Density-matrix conditions for a seven-site cluster with 12 bonds in the Hubbard model

The seven sites have one orbital each, and the 12 bonds are 1–2–…–7, 1–7, 2–5, 3–6, 3–7, 4–7 and 5–7. The Hamiltonian is H = −t Σ hᵢⱼ + U Σ nᵢ↑nᵢ↓, where hᵢⱼ = Σσ (c†ᵢσ cⱼσ + h.c.) hops along a bond. Here t = 1 and U = 3, so energies are in units of t.

We bound E₀, the lowest energy of this finite lattice model with eight electrons and any spin, by minimizing ⟨H⟩ under conditions that every two-electron density matrix obeys. The dual solutions are verified in interval arithmetic.

Bounds are rounded outwards (lower ones down, upper ones up). Gaps, gains and their percentages come from the printed numbers.

The one-electron levels are −3.625, −0.813, 0 (three times), 1.801 and 2.637, so eight free electrons leave an open shell, with four in the three orbitals at 0. The best determinant found, which breaks spin symmetry with |n↑ − n↓| up to 0.67, gives E₀ ≤ −2.831 and a Lanczos vector of spin 0 over 1225 determinants gives E₀ ≤ −3.341, a correlation energy of 0.510.

Averaged over spin rotations and the four permutations of the sites that preserve H, the one- and two-electron density matrices have 287 distinct entries, which fix ⟨H⟩ and are tied by ⟨Σnᵢ⟩ = 8 and ⟨c†c(Σnᵢ − 8)⟩ = 0. Condition D asks for ⟨A†A⟩ ≥ 0 for every combination A of products cc, which gives blocks of 28 singlet and 21 triplet pairs. Alone, it lets all 28 electron pairs take the ground state of two electrons with the one-body terms divided by 7. That energy is at least −0.8925 for a singlet and −0.6341 for a triplet, so E₀ ≥ 28×(−0.8925) = −24.9900. This puts 7.29 electrons in one orbital.

Q does the same for c†c†, and G for c†c less a constant, with 49 charge and 49 spin operators. T1 and T2 ask for ⟨A†A + AA†⟩ ≥ 0 with A made of ccc or of c†cc, in which three-electron terms cancel; T2 has 343 spin-½ and 147 spin-3/2 operators. Symmetry splits the blocks further.

conditions | largest block | seconds | E₀ ≥ | gap/correlation energy
DQ | 17 | 0.09 | −4.348 | 197%
DG | 27 | 0.1 | −4.075 | 144%
DQG | 27 | 0.2 | −3.731 | 76%
DQG + T1 | 50 | 0.3 | −3.578 | 46%
DQG + T2 terms within a bond | 41 | 0.2 | −3.731 | 76%
DQG + T2 terms on any two sites | 71 | 0.3 | −3.713 | 73%
DQG + T1 + T2 | 155 | 2.0 | −3.468 | 25%

The optima found violate the missing conditions by these lowest eigenvalues, for A with a unit vector of coefficients over distinct products of spin orbitals.

optimum | Q (singlet, triplet) | G (charge, spin) | T1 (spin ½, 3/2) | T2 (spin ½, 3/2)
D | −2.8, −2.8 | −2.8, −22 | −2.9, −2.9 | −22, −22
DQ | imposed | −0.16, −0.21 | −0.081, −0.053 | −0.28, −0.26
DG | −0.22, −0.0079 | imposed | −0.23, −0.023 | −0.27, −0.062
DQG | imposed | imposed | −0.028, −0.030 | −0.048, −0.040
DQG + T1 | imposed | imposed | imposed | −0.020, −0.030

A most violated T2 operator at the DQG optimum has 1%, 65% and 34% of its weight on one, two and three sites. Of the 0.263 that T1 and T2 gain together, T1 alone brings 58% and T2 within bonds 0%. Taking one block out of DQG lowers its unrounded bound by 0.332 for Q's singlets, 0.248 for G's spin block, 0.071 for D's singlets, 0.043 for G's charge block and 0.008 for Q's triplets, and by under 0.001 for D's triplets. Some of the uncertified optimal moments compare with the symmetry-averaged trial state's as follows.

moment | DQ | DQG | all five | trial state
⟨n₁⟩ | 1.217 | 1.216 | 1.240 | 1.324
⟨n₂⟩ | 1.235 | 1.252 | 1.268 | 1.397
⟨n₃⟩ | 1.114 | 1.099 | 1.092 | 1.037
⟨n₄⟩ | 1.118 | 1.121 | 1.102 | 1.010
⟨n₇⟩ | 1.084 | 1.093 | 1.104 | 1.184
⟨n₁↑n₁↓⟩ | 0.239 | 0.262 | 0.293 | 0.374
⟨n₂↑n₂↓⟩ | 0.258 | 0.297 | 0.324 | 0.444
⟨n₃↑n₃↓⟩ | 0.146 | 0.157 | 0.166 | 0.135
⟨n₄↑n₄↓⟩ | 0.151 | 0.177 | 0.176 | 0.118
⟨n₇↑n₇↓⟩ | 0.138 | 0.185 | 0.207 | 0.275
⟨h₁₂⟩ | 1.058 | 0.994 | 0.944 | 0.819
⟨h₁₇⟩ | 0.983 | 0.963 | 1.047 | 1.308
⟨h₂₃⟩ | 0.694 | 0.716 | 0.743 | 0.874
⟨h₃₄⟩ | 0.640 | 0.619 | 0.630 | 0.646
⟨h₃₇⟩ | 0.314 | 0.331 | 0.293 | 0.138
⟨S₁·S₂⟩ | −0.352 | −0.209 | −0.165 | −0.068
⟨S₁·S₇⟩ | −0.328 | −0.183 | −0.202 | −0.283
⟨S₂·S₃⟩ | −0.182 | −0.112 | −0.119 | −0.138
⟨S₃·S₄⟩ | −0.186 | −0.135 | −0.180 | −0.307
natural occupation 3 | 1.436 | 1.454 | 1.540 | 1.889
natural occupation 4 | 1.307 | 1.306 | 1.245 | 1.000
natural occupation 5 | 1.248 | 1.185 | 1.159 | 1.000
natural occupation 6 | 0.108 | 0.150 | 0.148 | 0.116

As U varies, the first three rungs give these lower bounds.

U | best determinant | trial spin | E₀ ≤ | DQ | DG | DQG | last gap/correlation energy
−4 | −20.345 | 0 | −20.974 | −65.388 | −21.296 | −21.240 | 42%
1 | −6.777 | 0 | −6.847 | −7.074 | −7.035 | −6.908 | 87%
2 | −4.755 | 0 | −5.011 | −5.628 | −5.454 | −5.221 | 82%
4 | −1.061 | 0 | −1.805 | −3.157 | −2.861 | −2.381 | 77%
8 | 4.002 | 1 | 3.462 | 1.231 | 1.018 | 2.321 | 211%
16 | 12.304 | 1 | 12.095 | 9.490 | 6.974 | 10.735 | 651%